⁸³Y in the p1/2–g9/2 shell model with pairing and quadrupole forces

⁸³Y is modelled as one proton and six neutrons outside an inert ⁷⁶Sr core, in the finite basis of the orbits 1p1/2 and 0g9/2 at ε = 0 and 0.9 MeV. They interact only through isovector pairing of time-reversed states, with G = 0.25 MeV (so that a J = 0 pair in one orbit gains (j + ½)G), and the force −0.05 MeV·(r₁r₂/b²)² P₂(cos θ₁₂) between distinct nucleons, for oscillator orbitals of length b. Bound the ground-state energy E, the lowest of 784 levels.

After allowing for any numerical error, bounds are rounded outwards (lower ones down, upper ones up). Gaps come from the printed numbers.

Diagonal elements of the interaction V, in MeV:
p1/2–p1/2, J = 0, 1: −0.25, 0
p1/2–g9/2, J = 4, 5: 0, 0 (T = 0) and 0, 0 (T = 1)
g9/2–g9/2, J = 0…9: −1.62, −0.32, −0.24, −0.13, −0.01, 0.11, 0.18, 0.18, 0.07, −0.20
Between J = 0 pairs in p1/2, g9/2, V ≈ [−0.25, −0.56; −0.56, −1.62].

Average over all determinants of protons (p1/2)¹, neutrons (p1/2)² (g9/2)⁴. Pair counts times means of the unrounded V, isospin 0 then 1, are 1.5·0 + 1.5·(−0.250) for p1/2–p1/2 and 6·0.013 for g9/2–g9/2, with a mean of 0 for the other 12 pairs. With Σε = 3.6, this centroid gives E ≤ 3.31.

H is the sum over 21 pairs of V + (ε₁ + ε₂)/6, whose lowest eigenvalues, with their (J, T), are at least −1.556 (0⁺, 1), −0.023 (1⁺, 0), −0.011 (0⁺, 1) and −0.001 (1⁺, 0). So E ≥ 21·(−1.556) ≥ −32.68. By Sasaki's bound one pair state holds at most (7 − 1)/2 = 3 pairs, so filling the multiplets gives E ≥ 9·(−1.556) + 9·(−0.023) + 3·(−0.011) ≥ −14.25.

Minimizing ⟨H⟩ over two-body density matrices that obey necessary conditions gives a lower bound. Coupled to good angular momentum, the matrix has 18 entries, with ⟨T²⟩ ≥ 35/4. D, Q and G require ⟨O†O⟩ ≥ 0 for O = aa, a†a† and a†a, and T1 and T2 require ⟨O†O + OO†⟩ ≥ 0 for a†a†a† and a†a†a, in blocks labelled by the rank, parity and isospin of O. Where a row's optimum clearly violates a block not yet imposed, one is named. The last row gives up isospin averaging, to fix exactly Z = 1 valence proton.
conditions | blocks, largest size | E ≥ | gap | violated eigenvalue | time
D | 14, 2 | −32.676 | 1220% | G(1⁺, 0): −1.5 | 10 ms
DQ | 28, 2 | −32.676 | 1220% | G(1⁺, 0): −1.5 | 20 ms
DG | 38, 2 | −0.799 | 51% | T2(1/2⁻, 1/2): −0.20 | 30 ms
DQG | 52, 2 | −0.799 | 51% | T2(1/2⁻, 1/2): −0.20 | 40 ms
+T1 | 93, 5 | −0.799 | 51% | T2(1/2⁻, 1/2): −0.20 | 80 ms
+T2 | 140, 16 | −0.115 | 26% | – | 0.2 s
+sharp Z | 156, 32 | 0.563 | 0.77% | – | 0.5 s
From above, Hartree–Fock (0.1 s) gives 2.503 and diagonalization in the better parity sector (413 states, 30 ms) gives 0.584. So 0.563 ≤ E ≤ 0.584 MeV, with the lower bound from the +sharp Z row, whose own certificate isn't printed. Gaps to that upper bound are shares of 2.726 MeV, the trial state's gain below the centroid.

In the trial state, the DQG certificate's squares make up its gap of 1.383 MeV (G 71%, D 29%). Of its 24 G blocks, these matter most. Listed, from unrounded values, are the lowest eigenvalue at the DQ optimum, the MeV lost if the block is dropped, its squares' value in the trial state, and the main transitions in its leading square.
block | eigenvalue | loss | value | transitions
(1⁺, 0) | −1.48 | 1.5 | 0.28 | 100% g9/2→g9/2
(5⁻, 0) | −1.42 | 0.38 | 0.17 | 82% g9/2→p1/2, 18% p1/2→g9/2
(9⁺, 0) | −1.48 | 0.36 | 0.01 | 100% g9/2→g9/2
(4⁻, 0) | −1.42 | 0.31 | 0.14 | 82% g9/2→p1/2, 18% p1/2→g9/2
(3⁺, 0) | −1.48 | 0.30 | 0.002 | 100% g9/2→g9/2
(7⁺, 0) | −1.48 | 0.16 | <0.001 | 100% g9/2→g9/2
(5⁺, 0) | −1.48 | 0.14 | 0.01 | 100% g9/2→g9/2
(0⁺, 1) | 0.81 | 0.018 | 0.37 | 76% g9/2→g9/2, 24% p1/2→p1/2

The orbits' occupations (uncertified), and the number of pairs in the fullest J = 0 isotriplet, with I the total spin:
optimum | p1/2 | g9/2 | pairs | ⟨I²⟩
DQ | 1.08 | 5.92 | 21.00 | −736.2
DQG | 1.73 | 5.27 | 2.57 | 0.0
+T1 | 1.73 | 5.27 | 2.57 | 0.0
+T2 | 2.33 | 4.67 | 2.28 | 0.8
Hartree–Fock | 3.00 | 4.00 | 1.50 | 16.8
diagonalization | 2.82 | 4.18 | 1.92 | 0.8

With ⟨H⟩ ≤ 0.59 added, the last rung proves that the lowest state has, on average, 2.53 to 2.89 nucleons in p1/2 and 4.11 to 4.47 in g9/2. So p1/2 holds at least 0.11 fewer than the 3 of simple filling.